Bounds on ground-state properties from bounds on energies

Example 1: the molecule BClO (SMILES O=BCl), in 6-31G

The molecule BClO (SMILES O=BCl). Its nuclei are fixed at these points, in Å:
O 0 0 1.803
B 0 0 0.61
Cl 0 0 −1.028
We keep 16 electrons in 24 localized RHF/6-31G orbitals, and freeze 14 core electrons. Filled in Hartree–Fock: 1 = sp(O), 2 = σ(O–B), 3 = πx(O–B), 4 = πy(O–B), 5 = σ(B–Cl), 6 = sp(Cl), 7 = px(Cl), 8 = py(Cl). Empty: 9 = σ*(O–B), 10 = πx*(O–B), 11 = πy*(O–B), 12 = σ*(B–Cl). Outer (empty, and beyond the valence shells): 13–16 = s, px, py, pz on O; 17–20 = s, px, py, pz on B; 21–24 = s, px, py, pz on Cl.

H is the Hamiltonian in these orbitals, defined by its integrals rounded to doubles, and E₀ is its lowest singlet energy, in this finite basis and not the continuum. Energies are in millihartree, measured from the Hartree–Fock energy, rounded to −559.02897 hartree. Hartree–Fock means the solution that our iterations reach, which need not be the lowest. Bounds are proved, rounding errors included, and other numbers are only computed. The bounds are rounded outwards, and the windows between them come from the printed numbers. A solve can stop short of its optimum, usually by under 0.1 millihartree, so two solves of the same program can differ slightly.

A lower bound L comes from a semidefinite program that writes H − L as a sum of squares, plus terms that vanish at this electron number and spin. The P, Q and G conditions supply the squares O†O in which O is a sum of terms a_p a_q (P), of terms a†_p a†_q (Q), or of terms a†_p a_q and a constant (G). The T2′ condition supplies (C + u)†(C + u) + (C + v)(C + v)†, whose three-body parts cancel. Here C is a sum of cubic terms a†_p a_q a_r, and u and v are sums of single annihilators. We use the doublet part of T2′, in which C has spin ½ and is a sum of terms E_pq a_r, where E_pq = a†_p↑ a_q↑ + a†_p↓ a_q↓. The dual program minimizes the energy over one- and two-electron density matrices that give the vanishing terms a zero mean and no allowed square a negative one. No real state need have these relaxed density matrices.

An upper bound comes from a trial state, for which we try two or more choices of orbitals and starting point, suggested by a rough solve with T2′, and keep the most promising. Apart from the bound, we compute the state's second-order perturbation correction, from a random sample of its terms if there are too many to sum. After the rough solve, each solve starts near the trial state's density matrices or from an earlier solution, so a relaxed value that hardly affects the lower bound can stay too close to the trial state's.

A selected-CI trial state of about 1 million determinants in natural orbitals gives E₀ ≤ −238.96, and second-order perturbation theory would lower its energy by 0.76. P, Q and G give E₀ ≥ −293.63, so the window between the bounds is 54.67 wide. Adding T2′ gives E₀ ≥ −241.40, a window of 2.44.

To bound the mean of an observable A, let E(λ) be the lowest singlet energy of H + λ(A − m), where m is the trial state's mean, rounded. Every lowest singlet of H has E(λ) ≤ E₀ + λ(⟨A⟩ − m), and E₀ ≤ U = −238.96. So a lower bound L on E(λ) gives ⟨A⟩ ≥ m − (U − L)/λ if λ > 0, and ⟨A⟩ ≤ m + (U − L)/|λ| if λ < 0.

If the window is W at λ = 0 and L falls by χλ²/2, the best |λ| is √(2W/χ), which bounds ⟨A⟩ to within √(2Wχ). We estimate χ as 2σ²/Δ, where σ² is the squared norm of (A − m)ψ and Δ is its mean excitation energy, both within the determinants of the trial state ψ. Each solve also gives the relaxed mean of A, and so that of H itself, which is L − λ(relaxed mean of A − m). At the best λ this equals U. So we raise |λ| if it lies below U, and lower |λ| if it lies above. For each sign we stop when it is near U, when the relaxed mean of A is nearly at the end of its range, or after four tries.

Observable 1 is the kinetic energy of the electrons that aren't frozen, in hartree. Its mean is 37.519 in Hartree–Fock and m = 37.640 in the trial state. The relaxed density matrices give 37.624 with P, Q and G, and 37.646 with T2′. Here σ² = 55 and Δ = 1800, so χ ≈ 0.061.

With P, Q and G, W ≈ 55, so we start at |λ| = 42 and expect ±2.6.
λ | relaxed mean of A | E(λ) ≥ | ⟨A⟩ | relaxed mean of H − U
42 | 34.677 | −357.04 | ≥ m − 118.08/42 ≥ 34.828 | 6
−42 | 40.819 | −359.18 | ≤ m + 120.22/42 ≤ 40.503 | 13
So 34.828 ≤ ⟨A⟩ ≤ 40.503.

With T2′, W ≈ 2.4, so we start at |λ| = 8.9 and expect ±0.54.
λ | relaxed mean of A | E(λ) ≥ | ⟨A⟩ | relaxed mean of H − U
8.9 | 36.996 | −244.25 | ≥ m − 5.29/8.9 ≥ 37.045 | 0.4
−8.9 | 38.308 | −244.39 | ≤ m + 5.43/8.9 ≤ 38.251 | 0.5
So 37.045 ≤ ⟨A⟩ ≤ 38.251.

Observable 2 is the bond order, half the occupation of σ(B–Cl) minus half that of σ*(B–Cl). Its mean is 1.000 in Hartree–Fock and m = 0.978 in the trial state. The relaxed density matrices give 0.969 with P, Q and G, and 0.977 with T2′. Here σ² = 0.026 and Δ = 1900, so χ ≈ 2.7×10⁻⁵.

With P, Q and G, W ≈ 55, so we start at |λ| = 2000 and expect ±0.054.
λ | relaxed mean of A | E(λ) ≥ | ⟨A⟩ | relaxed mean of H − U
2000 | −0.871 | −2422.17 | ≥ m − 2183.21/2000 ≥ −0.114 | 1515
320 | 0.945 | −299.57 | ≥ m − 60.61/320 ≥ 0.788 | −50
700 | 0.646 | −339.48 | ≥ m − 100.52/700 ≥ 0.834 | 132
540 | 0.888 | −311.76 | ≥ m − 72.80/540 ≥ 0.843 | −24
−2000 | 0.993 | −309.66 | ≤ m + 70.70/2000 ≤ 1.014 | −41
−4300 | 0.997 | −349.35 | ≤ m + 110.39/4300 ≤ 1.004 | −29
−6600 | 0.9981 | −394.29 | ≤ m + 155.33/6600 ≤ 1.002 | −23
So 0.843 ≤ ⟨A⟩ ≤ 1.002. The upper end is no news, as A ≤ 1 in any state.

With T2′, W ≈ 2.4, so we start at |λ| = 420 and expect ±0.011.
λ | relaxed mean of A | E(λ) ≥ | ⟨A⟩ | relaxed mean of H − U
420 | 0.9464 | −246.65 | ≥ m − 7.69/420 ≥ 0.959 | 5.6
220 | 0.967 | −242.66 | ≥ m − 3.70/220 ≥ 0.961 | −1.3
280 | 0.9624 | −243.47 | ≥ m − 4.51/280 ≥ 0.961 | −0.1
−420 | 0.9857 | −243.00 | ≤ m + 4.04/420 ≤ 0.988 | −0.8
−520 | 0.9869 | −243.83 | ≤ m + 4.87/520 ≤ 0.988 | −0.2
So 0.961 ≤ ⟨A⟩ ≤ 0.988.

Observable 3 is the product S·S′ of the spins in the orbitals (πy(O–B) ± πy*(O–B))/√2, which lie mostly at the bond's two ends. Its mean is −0.375 in Hartree–Fock and m = −0.425 in the trial state. The relaxed density matrices give −0.434 with P, Q and G, and −0.425 with T2′. Here σ² = 0.14 and Δ = 1100, so χ ≈ 2.5×10⁻⁴.

With P, Q and G, W ≈ 55, so we start at |λ| = 660 and expect ±0.17.
λ | relaxed mean of A | E(λ) ≥ | ⟨A⟩ | relaxed mean of H − U
660 | −0.608 | −370.68 | ≥ m − 131.72/660 ≥ −0.625 | −11
750 | −0.621 | −387.77 | ≥ m − 148.81/750 ≥ −0.624 | −2
−660 | −0.077 | −395.88 | ≤ m + 156.92/660 ≤ −0.187 | 73
−420 | −0.243 | −334.25 | ≤ m + 95.29/420 ≤ −0.198 | −19
−490 | −0.205 | −348.30 | ≤ m + 109.34/490 ≤ −0.201 | −2
So −0.624 ≤ ⟨A⟩ ≤ −0.201.

With T2′, W ≈ 2.4, so we start at |λ| = 140 and expect ±0.035.
λ | relaxed mean of A | E(λ) ≥ | ⟨A⟩ | relaxed mean of H − U
140 | −0.466 | −244.29 | ≥ m − 5.33/140 ≥ −0.464 | 0.4
−140 | −0.379 | −244.62 | ≤ m + 5.66/140 ≤ −0.384 | 0.8
−120 | −0.386 | −243.76 | ≤ m + 4.80/120 ≤ −0.385 | −0.1
So −0.464 ≤ ⟨A⟩ ≤ −0.385.

Observable 4 is the number of electrons in the orbitals that Hartree–Fock leaves empty. Its mean is 0.000 in Hartree–Fock and m = 0.225 in the trial state. The relaxed density matrices give 0.307 with P, Q and G, and 0.235 with T2′. Here σ² = 0.44 and Δ = 2200, so χ ≈ 4.0×10⁻⁴.

With P, Q and G, W ≈ 55, so we start at |λ| = 520 and expect ±0.21.
λ | relaxed mean of A | E(λ) ≥ | ⟨A⟩ | relaxed mean of H − U
520 | 0.116 | −314.32 | ≥ m − 75.36/520 ≥ 0.080 | −19
660 | 0.097 | −330.92 | ≥ m − 91.96/660 ≥ 0.085 | −7
−520 | 5.317 | −1180.70 | ≤ m + 941.74/520 ≤ 2.037 | 1706
−77 | 0.389 | −302.86 | ≤ m + 63.90/77 ≤ 1.055 | −51
−180 | 0.601 | −329.13 | ≤ m + 90.17/180 ≤ 0.726 | −22
−220 | 0.756 | −347.07 | ≤ m + 108.11/220 ≤ 0.717 | 9
So 0.085 ≤ ⟨A⟩ ≤ 0.717.

With T2′, W ≈ 2.4, so we start at |λ| = 110 and expect ±0.044.
λ | relaxed mean of A | E(λ) ≥ | ⟨A⟩ | relaxed mean of H − U
110 | 0.181 | −243.52 | ≥ m − 4.56/110 ≥ 0.183 | 0.3
−110 | 0.330 | −247.12 | ≤ m + 8.16/110 ≤ 0.300 | 3.4
−68 | 0.286 | −243.69 | ≤ m + 4.73/68 ≤ 0.295 | −0.6
−76 | 0.293 | −244.20 | ≤ m + 5.24/76 ≤ 0.294 | −0.1
So 0.183 ≤ ⟨A⟩ ≤ 0.294.

Observable 5 is the occupation of σ*(B–Cl). Its mean is 0.000 in Hartree–Fock and m = 0.022 in the trial state. The relaxed density matrices give 0.033 with P, Q and G, and 0.023 with T2′. Here σ² = 0.030 and Δ = 1800, so χ ≈ 3.3×10⁻⁵.

With P, Q and G, W ≈ 55, so we start at |λ| = 1800 and expect ±0.060.
λ | relaxed mean of A | E(λ) ≥ | ⟨A⟩ | relaxed mean of H − U
1800 | 0.006 | −309.56 | ≥ m − 70.60/1800 ≥ −0.018 | −42
4000 | 0.002 | −349.99 | ≥ m − 111.03/4000 ≥ −0.006 | −31
6500 | 0.0011 | −401.09 | ≥ m − 162.13/6500 ≥ −0.003 | −26
−1800 | 1.937 | −2715.41 | ≤ m + 2476.45/1800 ≤ 1.398 | 971
−360 | 0.147 | −308.39 | ≤ m + 69.43/360 ≤ 0.215 | −24
−500 | 1.027 | −369.02 | ≤ m + 130.06/500 ≤ 0.283 | 372
−390 | 0.200 | −312.89 | ≤ m + 73.93/390 ≤ 0.212 | −5
So −0.003 ≤ ⟨A⟩ ≤ 0.212. The lower end is no news, as A ≥ 0 in any state.

With T2′, W ≈ 2.4, so we start at |λ| = 380 and expect ±0.013.
λ | relaxed mean of A | E(λ) ≥ | ⟨A⟩ | relaxed mean of H − U
380 | 0.0134 | −243.06 | ≥ m − 4.10/380 ≥ 0.011 | −0.8
480 | 0.0120 | −244.00 | ≥ m − 5.04/480 ≥ 0.011 | −0.2
−380 | 0.0709 | −247.68 | ≤ m + 8.72/380 ≤ 0.045 | 9.9
−150 | 0.032 | −242.17 | ≤ m + 3.21/150 ≤ 0.044 | −1.7
−220 | 0.038 | −243.07 | ≤ m + 4.11/220 ≤ 0.041 | −0.6
−250 | 0.0415 | −243.61 | ≤ m + 4.65/250 ≤ 0.041 | 0.2
So 0.011 ≤ ⟨A⟩ ≤ 0.041.

Observable 6 is the dipole moment along z, in atomic units, with the nuclei and any core included. Its mean is −0.939 in Hartree–Fock and m = −0.726 in the trial state. The relaxed density matrices give −0.750 with P, Q and G, and −0.727 with T2′. Here σ² = 10 and Δ = 710, so χ ≈ 0.028.

With P, Q and G, W ≈ 55, so we start at |λ| = 63 and expect ±1.8.
λ | relaxed mean of A | E(λ) ≥ | ⟨A⟩ | relaxed mean of H − U
63 | −3.046 | −366.20 | ≥ m − 127.24/63 ≥ −2.746 | 19
54 | −2.704 | −346.86 | ≥ m − 107.90/54 ≥ −2.725 | −1
−63 | 1.334 | −358.41 | ≤ m + 119.45/63 ≤ 1.171 | 10
So −2.725 ≤ ⟨A⟩ ≤ 1.171.

With T2′, W ≈ 2.4, so we start at |λ| = 13 and expect ±0.37.
λ | relaxed mean of A | E(λ) ≥ | ⟨A⟩ | relaxed mean of H − U
13 | −1.172 | −244.29 | ≥ m − 5.33/13 ≥ −1.136 | 0.5
−13 | −0.294 | −244.20 | ≤ m + 5.24/13 ≤ −0.322 | 0.4
So −1.136 ≤ ⟨A⟩ ≤ −0.322.

Example 2: nitrous acid, in 6-31G

The definitions and methods carry over from above, with every symbol now referring to this example.

Nitrous acid (HNO₂, SMILES ON=O, with its heavy atoms numbered from the left). Its nuclei are fixed at these points, in Å:
O1 −0.062 −1.063 0
N 0.503 0.141 0
O3 −0.247 1.07 0
H −1.048 −1.043 0
We keep 18 electrons in 26 localized RHF/6-31G orbitals, and freeze 6 core electrons. Filled in Hartree–Fock: 1 = sp(O1), 2 = pz(O1), 3 = σ(O1–N), 4 = σ(O1–H), 5 = sp(N), 6 = σ(N–O3), 7 = πz(N–O3), 8 = sp(O3), 9 = p(O3). Empty: 10 = σ*(O1–N), 11 = σ*(O1–H), 12 = σ*(N–O3), 13 = πz*(N–O3). Outer (empty, and beyond the valence shells): 14–17 = s, px, py, pz on O1; 18–21 = s, px, py, pz on N; 22–25 = s, px, py, pz on O3; 26 = s on H.

Energies are in millihartree, measured from the Hartree–Fock energy, rounded to −204.51912 hartree.

A selected-CI trial state of about 500,000 determinants in localized orbitals gives E₀ ≤ −382.88, and second-order perturbation theory would lower its energy by 8.5. P, Q and G give E₀ ≥ −493.12, so the window between the bounds is 110.24 wide. Adding T2′ gives E₀ ≥ −394.49, a window of 11.61.

Every lowest singlet of H has E(λ) ≤ E₀ + λ(⟨A⟩ − m), and E₀ ≤ U = −382.88.

Observable 1 is the ionic weight, the sum of n↑n↓ over the orbitals (πz(N–O3) ± πz*(N–O3))/√2, which lie mostly at the bond's two ends. Its mean is 0.500 in Hartree–Fock and m = 0.383 in the trial state. The relaxed density matrices give 0.399 with P, Q and G, and 0.388 with T2′. Here σ² = 0.25 and Δ = 900, so χ ≈ 5.6×10⁻⁴.

With P, Q and G, W ≈ 110, so we start at |λ| = 630 and expect ±0.35.
λ | relaxed mean of A | E(λ) ≥ | ⟨A⟩ | relaxed mean of H − U
630 | 0.105 | −604.14 | ≥ m − 221.26/630 ≥ 0.031 | −46
850 | 0.075 | −668.84 | ≥ m − 285.96/850 ≥ 0.046 | −24
970 | 0.063 | −706.50 | ≥ m − 323.62/970 ≥ 0.049 | −13
−630 | 1.959 | −1178.47 | ≤ m + 795.59/630 ≤ 1.646 | 197
−360 | 1.888 | −758.43 | ≤ m + 375.55/360 ≤ 1.427 | 166
−220 | 1.377 | −571.76 | ≤ m + 188.88/220 ≤ 1.242 | 30
−190 | 1.124 | −545.78 | ≤ m + 162.90/190 ≤ 1.241 | −22
So 0.049 ≤ ⟨A⟩ ≤ 1.241.

With T2′, W ≈ 12, so we start at |λ| = 210 and expect ±0.12.
λ | relaxed mean of A | E(λ) ≥ | ⟨A⟩ | relaxed mean of H − U
210 | 0.259 | −408.08 | ≥ m − 25.20/210 ≥ 0.263 | 1
−210 | 1.484 | −438.26 | ≤ m + 55.38/210 ≤ 0.647 | 176
−46 | 0.428 | −395.62 | ≤ m + 12.74/46 ≤ 0.660 | −11
−95 | 0.481 | −399.10 | ≤ m + 16.22/95 ≤ 0.554 | −7
−120 | 0.517 | −402.01 | ≤ m + 19.13/120 ≤ 0.543 | −3
So 0.263 ≤ ⟨A⟩ ≤ 0.543.

Observable 2 is the occupation of σ*(O1–N). Its mean is 0.000 in Hartree–Fock and m = 0.052 in the trial state. The relaxed density matrices give 0.073 with P, Q and G, and 0.059 with T2′. Here σ² = 0.069 and Δ = 2000, so χ ≈ 6.9×10⁻⁵.

With P, Q and G, W ≈ 110, so we start at |λ| = 1800 and expect ±0.12.
λ | relaxed mean of A | E(λ) ≥ | ⟨A⟩ | relaxed mean of H − U
1800 | 0.015 | −532.70 | ≥ m − 149.82/1800 ≥ −0.032 | −83
3900 | 0.007 | −620.93 | ≥ m − 238.05/3900 ≥ −0.010 | −63
6100 | 0.004 | −724.34 | ≥ m − 341.46/6100 ≥ −0.004 | −49
8300 | 0.002 | −832.19 | ≥ m − 449.31/8300 ≥ −0.003 | −34
−1800 | 1.969 | −3018.13 | ≤ m + 2635.25/1800 ≤ 1.517 | 815
−560 | 1.564 | −698.65 | ≤ m + 315.77/560 ≤ 0.616 | 531
−210 | 0.148 | −503.55 | ≤ m + 120.67/210 ≤ 0.627 | −101
−370 | 0.411 | −534.57 | ≤ m + 151.69/370 ≤ 0.462 | −19
So −0.003 ≤ ⟨A⟩ ≤ 0.462. The lower end is no news, as A ≥ 0 in any state.

With T2′, W ≈ 12, so we start at |λ| = 590 and expect ±0.041.
λ | relaxed mean of A | E(λ) ≥ | ⟨A⟩ | relaxed mean of H − U
590 | 0.027 | −402.25 | ≥ m − 19.37/590 ≥ 0.019 | −5
780 | 0.022 | −407.51 | ≥ m − 24.63/780 ≥ 0.020 | −1
−590 | 1.790 | −616.54 | ≤ m + 233.66/590 ≤ 0.449 | 792
−59 | 0.068 | −395.17 | ≤ m + 12.29/59 ≤ 0.261 | −11
−180 | 0.096 | −398.58 | ≤ m + 15.70/180 ≤ 0.140 | −8
−230 | 0.117 | −401.26 | ≤ m + 18.38/230 ≤ 0.132 | −3
So 0.020 ≤ ⟨A⟩ ≤ 0.132.

Observable 3 is the net charge of H, from intrinsic atomic orbitals (built on a minimal ANO-RCC basis), with any outer orbital counted on its own atom. Its mean is 0.350 in Hartree–Fock and m = 0.316 in the trial state. The relaxed density matrices give 0.284 with P, Q and G, and 0.308 with T2′. Here σ² = 0.38 and Δ = 1100, so χ ≈ 6.9×10⁻⁴.

With P, Q and G, W ≈ 110, so we start at |λ| = 560 and expect ±0.39.
λ | relaxed mean of A | E(λ) ≥ | ⟨A⟩ | relaxed mean of H − U
560 | −0.492 | −713.76 | ≥ m − 330.88/560 ≥ −0.275 | 122
370 | −0.197 | −588.06 | ≥ m − 205.18/370 ≥ −0.239 | −15
−560 | 0.675 | −600.56 | ≤ m + 217.68/560 ≤ 0.705 | −17
So −0.239 ≤ ⟨A⟩ ≤ 0.705.

With T2′, W ≈ 12, so we start at |λ| = 190 and expect ±0.13.
λ | relaxed mean of A | E(λ) ≥ | ⟨A⟩ | relaxed mean of H − U
190 | 0.100 | −414.94 | ≥ m − 32.06/190 ≥ 0.147 | 9
140 | 0.160 | −405.66 | ≥ m − 22.78/140 ≥ 0.153 | −1
−190 | 0.470 | −409.06 | ≤ m + 26.18/190 ≤ 0.454 | 3
So 0.153 ≤ ⟨A⟩ ≤ 0.454.

Observable 4 is the probability n↑n↓ that πz(N–O3) holds two electrons. Its mean is 1.000 in Hartree–Fock and m = 0.941 in the trial state. The relaxed density matrices give 0.932 with P, Q and G, and 0.937 with T2′. Here σ² = 0.055 and Δ = 1800, so χ ≈ 6.1×10⁻⁵.

With P, Q and G, W ≈ 110, so we start at |λ| = 1900 and expect ±0.12.
λ | relaxed mean of A | E(λ) ≥ | ⟨A⟩ | relaxed mean of H − U
1900 | 0.002 | −1944.67 | ≥ m − 1561.79/1900 ≥ 0.119 | 222
1000 | 0.009 | −1101.76 | ≥ m − 718.88/1000 ≥ 0.222 | 213
550 | 0.038 | −686.18 | ≥ m − 303.30/550 ≥ 0.389 | 193
310 | 0.670 | −519.48 | ≥ m − 136.60/310 ≥ 0.500 | −53
−1900 | 0.988 | −558.54 | ≤ m + 175.66/1900 ≤ 1.034 | −86
−4500 | 0.994 | −690.22 | ≤ m + 307.34/4500 ≤ 1.010 | −69
−7700 | 0.997 | −864.82 | ≤ m + 481.94/7700 ≤ 1.004 | −51
−11000 | 0.998 | −1050.60 | ≤ m + 667.72/11000 ≤ 1.002 | −41
So 0.500 ≤ ⟨A⟩ ≤ 1.002. The upper end is no news, as A ≤ 1 in any state.

With T2′, W ≈ 12, so we start at |λ| = 630 and expect ±0.038.
λ | relaxed mean of A | E(λ) ≥ | ⟨A⟩ | relaxed mean of H − U
630 | 0.060 | −606.33 | ≥ m − 223.45/630 ≥ 0.586 | 332
100 | 0.922 | −395.57 | ≥ m − 12.69/100 ≥ 0.814 | −11
230 | 0.877 | −400.49 | ≥ m − 17.61/230 ≥ 0.864 | −3
280 | 0.839 | −404.56 | ≥ m − 21.68/280 ≥ 0.863 | 7
−630 | 0.971 | −405.28 | ≤ m + 22.40/630 ≤ 0.977 | −4
−800 | 0.974 | −410.63 | ≤ m + 27.75/800 ≤ 0.976 | −1
So 0.864 ≤ ⟨A⟩ ≤ 0.976.

Observable 5 is the number of electrons in the outer orbitals. Its mean is 0.000 in Hartree–Fock and m = 0.092 in the trial state. The relaxed density matrices give 0.151 with P, Q and G, and 0.104 with T2′. Here σ² = 0.15 and Δ = 3400, so χ ≈ 8.8×10⁻⁵.

With P, Q and G, W ≈ 110, so we start at |λ| = 1600 and expect ±0.14.
λ | relaxed mean of A | E(λ) ≥ | ⟨A⟩ | relaxed mean of H − U
1600 | 0.042 | −515.77 | ≥ m − 132.89/1600 ≥ 0.008 | −53
2300 | 0.029 | −555.91 | ≥ m − 173.03/2300 ≥ 0.016 | −28
2700 | 0.024 | −582.02 | ≥ m − 199.14/2700 ≥ 0.018 | −16
−1600 | 10.991 | −5731.83 | ≤ m + 5348.95/1600 ≤ 3.436 | 12089
−160 | 0.187 | −505.24 | ≤ m + 122.36/160 ≤ 0.857 | −107
−430 | 0.303 | −544.27 | ≤ m + 161.39/430 ≤ 0.468 | −71
−560 | 0.441 | −579.47 | ≤ m + 196.59/560 ≤ 0.444 | −1
So 0.018 ≤ ⟨A⟩ ≤ 0.444.

With T2′, W ≈ 12, so we start at |λ| = 520 and expect ±0.046.
λ | relaxed mean of A | E(λ) ≥ | ⟨A⟩ | relaxed mean of H − U
520 | 0.063 | −400.39 | ≥ m − 17.51/520 ≥ 0.058 | −2
600 | 0.059 | −402.87 | ≥ m − 19.99/600 ≥ 0.058 | 0
−520 | 0.237 | −426.40 | ≤ m + 43.52/520 ≤ 0.176 | 32
−260 | 0.146 | −402.51 | ≤ m + 19.63/260 ≤ 0.168 | −6
−330 | 0.163 | −406.84 | ≤ m + 23.96/330 ≤ 0.165 | −1
So 0.058 ≤ ⟨A⟩ ≤ 0.165.

Observable 6 is the kinetic energy of the electrons that aren't frozen, in hartree. Its mean is 43.509 in Hartree–Fock and m = 43.979 in the trial state. The relaxed density matrices give 44.093 with P, Q and G, and 44.012 with T2′. Here σ² = 62 and Δ = 2200, so χ ≈ 0.056.

With P, Q and G, W ≈ 110, so we start at |λ| = 63 and expect ±3.5.
λ | relaxed mean of A | E(λ) ≥ | ⟨A⟩ | relaxed mean of H − U
63 | 40.206 | −610.65 | ≥ m − 227.77/63 ≥ 40.363 | 10
−63 | 48.399 | −634.21 | ≤ m + 251.33/63 ≤ 47.969 | 27
So 40.363 ≤ ⟨A⟩ ≤ 47.969.

With T2′, W ≈ 12, so we start at |λ| = 21 and expect ±1.2.
λ | relaxed mean of A | E(λ) ≥ | ⟨A⟩ | relaxed mean of H − U
21 | 42.662 | −408.09 | ≥ m − 25.21/21 ≥ 42.778 | 2
−21 | 45.413 | −409.83 | ≤ m + 26.95/21 ≤ 45.263 | 3
So 42.778 ≤ ⟨A⟩ ≤ 45.263.